3-state Potts model on the stuffed kagome lattice, with J₁, J₁′, J₂ and J₃

The infinite stuffed kagome lattice consists of the integer points (x, y), of type A where x and y are both even and B elsewhere, with metric R² = x² + xy + y². Each site has one of 3 colours s, and H = Σ J δ(sᵢ, sⱼ), counting each pair once, with couplings labelled by symmetry class.

class | R² | example | pairs per site
1 | 1 | (0,0) to (1,0), A–B | 3/2
1′ | 1 | (1,0) to (0,1), B–B | 3/2
2 | 3 | (0,0) to (1,1), A–B | 3/2
3 | 4 | (0,1) to (2,1), B–B, ends share no class-1 neighbours | 3/2

Bound the ground-state energy per site, E₀, for (J₁, J₁′, J₂, J₃) = (−3, −1, 1, 1), (−4, 4, −1, −1), (4, 4, 2, 1) and (−4, 1, 4, 4).

With spatial averages P = ⟨δ(sᵢ, sⱼ)⟩, the energy per site is E = (3/2)J₁P₁ + (3/2)J₁′P₁′ + (3/2)J₂P₂ + (3/2)J₃P₃. An inequality that holds in every state of a small cluster can be averaged over all the cluster's symmetry images. That makes it a linear constraint on these moments in any configuration, periodic or not. Below, a, b, c, … are the values on a cluster's sites, in order, and brackets give the classes of their pairs. Each step adds a constraint that the last optimum violates, and minimizes E again. The steps were picked from a wider search, with the final certificate known.

For (−3, −1, 1, 1), E = −(9/2)P₁ − (3/2)P₁′ + (3/2)P₂ + (3/2)P₃. Term by term, E ≥ −6 at the moments (P₁, P₁′, P₂, P₃) = (1, 1, 0, 0).
On the triangle a (0,0), b (1,0), c (1,1) [ab in class 1; bc in 1′; ac in 2], weights 1, −1, 1 give ⟨Σ N²⟩ = 3 − 2P₁ − 2P₁′ + 2P₂ ≥ 1, or L₁ = 1 − P₁ − P₁′ + P₂ ≥ 0. Here N is the total weight of the sites of one colour, and 3 integers with a given sum have the least Σ N² when as equal as possible. It was −1 at the last optimum; now linear programming gives E ≥ −9/2 at (1, 1, 1, 0).
On the right triangle a (0,0), b (−2,1), c (0,1) [ac in 1; ab in 2; bc in 3], weights −1, 1, 1 give ⟨Σ N²⟩ = 3 − 2P₁ − 2P₂ + 2P₃ ≥ 1, or L₂ = 1 − P₁ − P₂ + P₃ ≥ 0. It was −1, but (1, 0, 0, 0) still reaches −9/2.
On (0,0), (1,0), (0,1) [ab, ac in 1; bc in 1′], weights −1, 1, 1 give ⟨Σ N²⟩ = 3 − 4P₁ + 2P₁′ ≥ 1, or L₃ = 1 − 2P₁ + P₁′ ≥ 0. It was −1; now E ≥ −15/4 at (3/4, 1/2, 1/4, 0).
The certificate is E + 15/4 = (9/4)L₁ + (3/4)L₂ + (3/4)L₃ + (3/4)P₃, in which no term is negative. From above, a search of periodic cells suggests colour 1 at (0,0), (1,0), (3,0), (0,1), (3,1), (0,3), (1,3); otherwise colour 2, with periods (4,0), (0,4) (16-site 2×2 cell). Per cell 18 of 24, 12 of 24, 6 of 24 and 0 of 24 pairs are alike, which matches the optimum, so E₀ = −15/4.
Relative to the ordering energy (a uniformly random configuration’s energy minus this one’s), −1 + 15/4 = 11/4, the gap went 82%, 27%, 27%, 0, and dropping one constraint reopens it to 82% (L₁), 27% (L₂) or 27% (L₃). For general couplings the multipliers are (3J₂ − 3J₁ − 6J₁′)/8 on L₁, (−3J₁ − 6J₁′ − 9J₂)/8 on L₂, (6J₁′ + 3J₂ − 3J₁)/8 on L₃ and (3J₁ + 6J₁′ + 9J₂ + 12J₃)/8 on P₃. Varying J₁′ alone, the proof holds for −2 ≤ J₁′ ≤ 0. Below −2 the structure is beaten by colour 1 everywhere, with moments (1, 1, 1, 1).

For (−4, 4, −1, −1), E = −6P₁ + 6P₁′ − (3/2)P₂ − (3/2)P₃. With L₁ to L₃, E ≥ −6 at (1/2, 0, 1, 1).
On the sites of L₁, weights −1, 1, 1 give ⟨Σ N²⟩ = 3 − 2P₁ + 2P₁′ − 2P₂ ≥ 1, or L₄ = 1 − P₁ + P₁′ − P₂ ≥ 0. It was −1/2; now E ≥ −21/4 at (1/2, 0, 1/2, 1).
On the rhombus a (0,0), b (1,0), c (0,1), d (1,1) [ab, ac in 1; bc, bd, cd in 1′; ad in 2], weights −1, 1, 1, 1 give ⟨Σ N²⟩ = 4 − 4P₁ + 6P₁′ − 2P₂ ≥ 1+1, or L₅ = 1 − 2P₁ + 3P₁′ − P₂ ≥ 0. It was −1/2; now E ≥ −9/2 at (2/3, 1/3, 2/3, 1).
The certificate is E + 9/2 = (3/2)L₃ + (3/2)L₅ + (3/2)(1 − P₃). Take colour 1 at (1,1); otherwise colour 2, with periods (2,0), (0,2) (4-site cell). Per cell 4 of 6, 2 of 6, 4 of 6 and 6 of 6 pairs are alike, which matches the optimum, so E₀ = −9/2.
Relative to the ordering energy, −1 + 9/2 = 7/2, the gap went 43%, 21%, 0, and dropping one constraint reopens it to 21% (L₃) or 21% (L₅). For general couplings the multipliers are (J₂ − 2J₁ − J₁′)/2 on L₃, (−J₁ − 2J₁′ − 4J₂)/2 on L₄, (J₁ + 2J₁′ + J₂)/2 on L₅ and −3J₃/2 on (1 − P₃). Varying J₁′ alone, the proof holds for 5/2 ≤ J₁′ ≤ 4. Below 5/2 the structure is beaten by colour 1 everywhere, with moments (1, 1, 1, 1).

For (4, 4, 2, 1), E = 6P₁ + 6P₁′ + 3P₂ + (3/2)P₃. With L₁ to L₅, E ≥ 0 at (0, 0, 0, 0).
On the sites of L₅, unit weights give ⟨Σ N²⟩ = 4 + 4P₁ + 6P₁′ + 2P₂ ≥ 4+1+1, or L₆ = −1 + 2P₁ + 3P₁′ + P₂ ≥ 0. It was −1; now E ≥ 2 at (0, 1/3, 0, 0).
On a (2,−1), b (0,0), c (1,0), d (0,1) [bc, bd in 1; ac, cd in 1′; ab in 2; ad in 3], unit weights give ⟨Σ N²⟩ = 4 + 4P₁ + 4P₁′ + 2P₂ + 2P₃ ≥ 4+1+1, or L₇ = −1 + 2P₁ + 2P₁′ + P₂ + P₃ ≥ 0. It was −1/3; now E ≥ 5/2 at (0, 1/3, 0, 1/3).
The certificate is E − 5/2 = L₆ + (3/2)L₇ + P₁ + (1/2)P₂. Take colour 1 at (0,0), (0,2); colour 2 at (1,0), (0,1), (1,3); otherwise colour 3, with periods (2,0), (−2,4) (8-site cell). Per cell 0 of 12, 4 of 12, 0 of 12 and 4 of 12 pairs are alike, which matches the optimum, so E₀ = 5/2.
Relative to the ordering energy, 11/2 − 5/2 = 3, the gap went 83%, 17%, 0, and dropping one constraint reopens it to 33% (L₆) or 17% (L₇). The simpler choice of colour 1 at (1,0); colour 2 at (0,0); otherwise colour 3, with periods (2,0), (0,2) (4-site cell) has moments (0, 1/3, 0, 1), so the certificate's nonzero term is L₇ = 2/3, and it lies (3/2)·(2/3) = 1 above the lower bound.

For (−4, 1, 4, 4), E = −6P₁ + (3/2)P₁′ + 6P₂ + 6P₃. With L₁ to L₇, E ≥ −7/2 at (2/3, 1/3, 0, 0).
On a (0,−1), b (1,−1), c (2,−1), d (0,0), e (1,0), f (2,0), g (−1,1), k (0,1), l (1,1), with [ab] for δ(a, b), add these lines, whose means follow the arrows:
  [ad] + [dg] − 3([bd] + [dk] + [ef]) − 7[de] → −14P₁
  −3([ce] + [el]) → −6P₁′
  3([bf] + [cd] + [dl] + [fk]) → 12P₂
  3([ac] + [gl]) → 6P₃
  3[bk] + [ag] − 2([ae] + [eg]) → 0, in a further class 2′, with R² = 3
Over 3⁹ states the least sum is −11, so L₈ = 11 − 14P₁ − 6P₁′ + 12P₂ + 6P₃ ≥ 0. It was −1/3; now E ≥ −45/13 at (17/26, 4/13, 0, 0).
The certificate is E + 45/13 = (57/26)L₃ + (3/26)L₈ + (60/13)P₂ + (69/13)P₃. Take colour 1 at (0,−1), (1,−1), (−1,0), (0,0), (1,0), (4,0), (5,0), (7,0), (−1,1), (0,1), (3,1), (1,3), (0,4), (0,5), (0,7); colour 2 at (3,−2), (3,−1), (6,0), (2,1), (5,1), (6,1), (1,2), (2,2), (3,2), (−2,3), (−1,3), (2,3), (1,5), (0,6), (1,6); otherwise colour 3, with periods (4,4), (−4,8) (48-site 2√3×2√3 cell). Per cell 42 of 72, 12 of 72, 0 of 72 and 0 of 72 pairs are alike, and the moments are (7/12, 1/6, 0, 0), so −45/13 ≤ E₀ ≤ −13/4. The gap, (3/26)·(11/6) = 11/52, comes from L₈ = 11/6. The search did not close it.
Relative to the ordering energy, 5/2 + 13/4 = 23/4, the gap went 4.3%, 3.7%, and dropping one constraint widens it to 15% (L₃) or 4.3% (L₈). The simpler choice of colour 1 at (0,1), (3,1), (1,2); colour 2 at (0,0), (1,0), (2,1), (1,3); otherwise colour 3, with periods (2,2), (−2,4) (12-site √3×√3 cell) has moments (1/2, 0, 0, 0), so the certificate's nonzero term is L₈ = 4, and it lies (3/26)·4 = 6/13 above the lower bound.

The searches whose results were kept took 0.1 s, with candidate clusters and inequalities already listed.